Bounds on the magnetization curve of the spin-1 Heisenberg antiferromagnet on the trellis lattice, J = (1/4, 1, 1/2)

Spins 1 sit on the infinite trellis lattice (3³.4²). Its 2D cell has two sites (A1, A2), and A1(1,0) is A1 shifted by (1,0) cells. Each cell's five bonds form three symmetry classes:
class 1, J₁ = 1/4: A1–A1(1,0), A2–A2(1,0) (making chains)
class 2, J₂ = 1: A1–A2, A1–A2(1,0) (making chains)
class 3, J₃ = 1/2: A1–A2(0,1) (making dimers)
H = Σ J Sᵢ·Sⱼ − h Σ Sᶻᵢ counts each bond once, with ħ = 1. Bound the ground-state energy per site e at every h ≥ 0, and the field h* at which all spins become polarized.

Decimal bounds and ranges are rounded outwards (lower ends down, upper ends up). Gaps come from the rounded bounds.

Let c₁, c₂, c₃ be the mean of ⟨S·S⟩ over each class, and m that of ⟨Sᶻ⟩. Then e = (1/4)c₁ + c₂ + (1/4)c₃ − hm. A piece with total spin T has Tᶻ ≤ T, so any rising line under its levels, plotted against T, is an operator inequality in Tᶻ. Averaged over the piece's symmetry copies, it holds for these means in any state. S₁, S₂, … are a piece's spins as listed, and a sum of spins shares its letter with its quantum number.

The bond A1–A1(1,0) has levels −2, −1, 1 at T = 0, 1, 2, so c₁ ≥ max[−2, 2m − 2, 4m − 3].
The bond A1–A2 likewise gives c₂ ≥ max[−2, 2m − 2, 4m − 3].
The bond A1–A2(0,1) likewise gives c₃ ≥ max[−2, 2m − 2, 4m − 3].
(a) On the triangle {A1, A2, A2(1,0)}, T = S₁+S₂+S₃ gives S₁·S₂ + S₁·S₃ + S₂·S₃ = (1/2)T(T+1) − 3. Its lowest level for each T is −3, −2, 0, 3 at T = 0, 1, 2, 3, and Tᶻ averages to 3m. So
  c₁ + 2c₂ ≥ max[−3, 3m − 3, 6m − 4, 9m − 6].
(b) On the tailed triangle {A1, A2(0,1), A2, A2(1,0)}, K = S₃+S₄, L = S₂+K and T = S₁+L give 2S₁·L + S₃·S₄ = T(T+1) − L(L+1) + (1/2)K(K+1) − 4. Its lowest level for each T is −6, −7, −7, −1, 7 at T = 0, 1, 2, 3, 4, and Tᶻ averages to 4m. So
  c₁ + 4c₂ + 2c₃ ≥ max[−7, 24m − 19, 32m − 25].
(c) On the triangle {A1, A2, A2(1,0)}, K = S₂+S₃ and T = S₁+K give 2S₁·K + S₂·S₃ = T(T+1) − (1/2)K(K+1) − 4. Its lowest level for each T is −5, −5, −1, 5 at T = 0, 1, 2, 3, and Tᶻ averages to 3m. So
  c₁ + 4c₂ ≥ max[−5, 12m − 9, 18m − 13].

Minimizing e under these, with c₁ ≤ 1, c₂ ≤ 1, c₃ ≤ 1 and |m| ≤ 1, gives a broken line:
h | optimal c₁, c₂, c₃ | optimal m | e ≥
0 to 7/8 | 5/7, −10/7, −1 | 2/7 | −3/2 − (2/7)h
7/8 to 5/4 | 2/3, −4/3, −7/6 | 1/3 | −35/24 − (1/3)h
5/4 to 3 | 5/7, −9/7, −9/7 | 5/14 | −10/7 − (5/14)h
3 to 9/2 | 1, −1, −1 | 1/2 | −1 − (1/2)h
9/2 to 21/4 | 2/3, −1/3, −1/3 | 2/3 | −1/4 − (2/3)h
above 21/4 | 1, 1, 1 | 1 | 3/2 − h
As e is concave in h, and its slope is at least −1, only the corners need proof, each by a positive combination of the inequalities. For example:
  h = 0: e = (1/8)(c₁ + 4c₂ + 2c₃) + (1/8)(c₁ + 4c₂) ≥ −7/8 − 5/8 = −3/2
  h = 3: e = (1/2)(c₂ − 2m) + (1/4)(c₃ − 2m) + (1/4)(c₁ + 2c₂ − 6m) ≥ −1 − 1/2 − 1 = −5/2
  h = 21/4: e = (1/2)(c₂ − 4m) + (1/4)(c₃ − 4m) + (1/4)(c₁ + 2c₂ − 9m) ≥ −3/2 − 3/4 − 3/2 = −15/4

Trial states give upper bounds. In the cone state the spins have azimuth 0° at A1, 180° at A2 in every cell, and one polar angle θ. So e ≤ −sin²θ + (3/2) cos²θ − h cos θ, which is least at cos θ = (1/5)h, up to 1.
State 1 has A1 down and the rest up: c₁ = 1, c₂ = −1, c₃ = −1 and m = 0, so e ≤ −1.
State 2 has all spins up: c₁ = 1, c₂ = 1, c₃ = 1 and m = 1, so e ≤ 3/2 − h.

The pieces are added one at a time below. Gaps are relative to 1.000, the size of the trial energy at h = 0. The last column is what the inequalities allow once e is at most the trial energy, before that is rounded.
h | e ≥ from bonds | with (a) | with (b) | with (c) | e ≤ | gap | m over its saturated value
0 | −3.000 | −2.250 | −1.750 | −1.500 | −1.000 (state 1) | 50% | ≤ 0.50
1 | −3.000 | −2.250 | −1.792 | −1.792 | −1.100 (cone) | 69% | ≤ 0.62
2 | −3.000 | −2.250 | −2.143 | −2.143 | −1.400 (cone) | 74% | ≤ 0.73
3 | −3.000 | −2.500 | −2.500 | −2.500 | −1.900 (cone) | 60% | 0.13 to 0.83
4 | −3.500 | −3.000 | −3.000 | −3.000 | −2.600 (cone) | 40% | 0.27 to 0.92
5 | −4.000 | −3.584 | −3.584 | −3.584 | −3.500 (state 2) | 8.4% | 0.50 to 1.00

Above h = 21/4 the lower bound equals the polarized state's energy, so h* ≤ 21/4. The cone is lower than that state up to h = 5. So 5.000 ≤ h* ≤ 5.250.